Bound states of a waveguide dead end with one lead

A B · ↑
C D E F

The lettered columns are 2, 2, 2 and 2 wide, and the rows, from the top, 3 and 3 high. The arrow continues its row or column to infinity. With hard walls, bound the eigenvalues λₙ of −∇² below the continuum.

Bounds are rounded outwards (lower ones down, upper ones up). Gaps and binding energies come from the printed numbers.

The lead is 2 wide, so the continuum's edge is π²/4 = 2.467401. Cutting off the lead and separating these pieces, with Neumann conditions on all sides that aren't entirely wall, can only lower any level that lies below the edge:

piece | size | hard on | levels/π²
AB | 4×3 | left, right, top | (1/4)² + (1/6)² = 13/144; too high: (1/2)² + (1/6)² = 5/18
CDEF | 8×3 | left, right, bottom | (1/8)² + (1/6)² = 25/576; (1/4)² + (1/6)² = 13/144; (3/8)² + (1/6)² = 97/576; too high: (1/8)² + (1/2)² = 17/64

With four values below 1/4, at most four levels lie there. Hard walls around ABCD (4×6, with 13/144 and 25/144) and EF (4×3, with 25/144) prove at least three.

Cut each lead off. A hard wall at the cut raises the levels. A Robin wall with the coefficient κ = √(t − ε), where t is that lead's threshold, can only lower any level that lies below the energy ε. With ε at the edge, finite elements (Lehmann–Goerisch from below, Ritz from above) bracket the count:

lead kept, in widths | Robin levels ≥ | hard levels ≤ | count | time
0 | 0.7859, 1.251, 1.609, 2.107, 2.786 | 0.7881, 1.358, 1.714, 2.268, 2.903 | 4 | 0.2 s
1/2 | 0.7871, 1.311, 1.651, 2.144, 2.739 | 0.7874, 1.322, 1.668, 2.189, 2.850 | 4 | 0.2 s
3/2 | 0.7872, 1.316, 1.659, 2.161, 2.606 | 0.7873, 1.317, 1.660, 2.166, 2.782 | 4 | 0.2 s

Putting ε at each level gives the lower bounds below, and trial tails that decay at the rate κ give the upper ones. Binding is the edge minus the upper bound.

n | κ | lower | upper | binding/edge | gap/binding
1 | 1.296 | 0.787238 | 0.787241 | 68.1% | 0.00018%
2 | 1.072 | 1.31659 | 1.31661 | 46.6% | 0.0017%
3 | 0.8988 | 1.65928 | 1.65929 | 32.8% | 0.0012%
4 | 0.5512 | 2.16342 | 2.16344 | 12.3% | 0.0066%

So exactly four levels lie below the edge. The maps give the trial probabilities in percent (uncertified), with the sign of ψ, or ± where both signs matter.

n = 1, with under 1% in the lead:
17 19  ·  ·
21 37  6 <1

n = 2, with 1% in the lead:
−12  −9   ·   ·
 −2 +12 +43 +21

n = 3, with 2% in the lead:
−19 −18   ·   ·
+13 +20  −9 −19

n = 4, with 5% in the lead:
 ±4  −8   ·   ·
+30 ±17 ±14 +22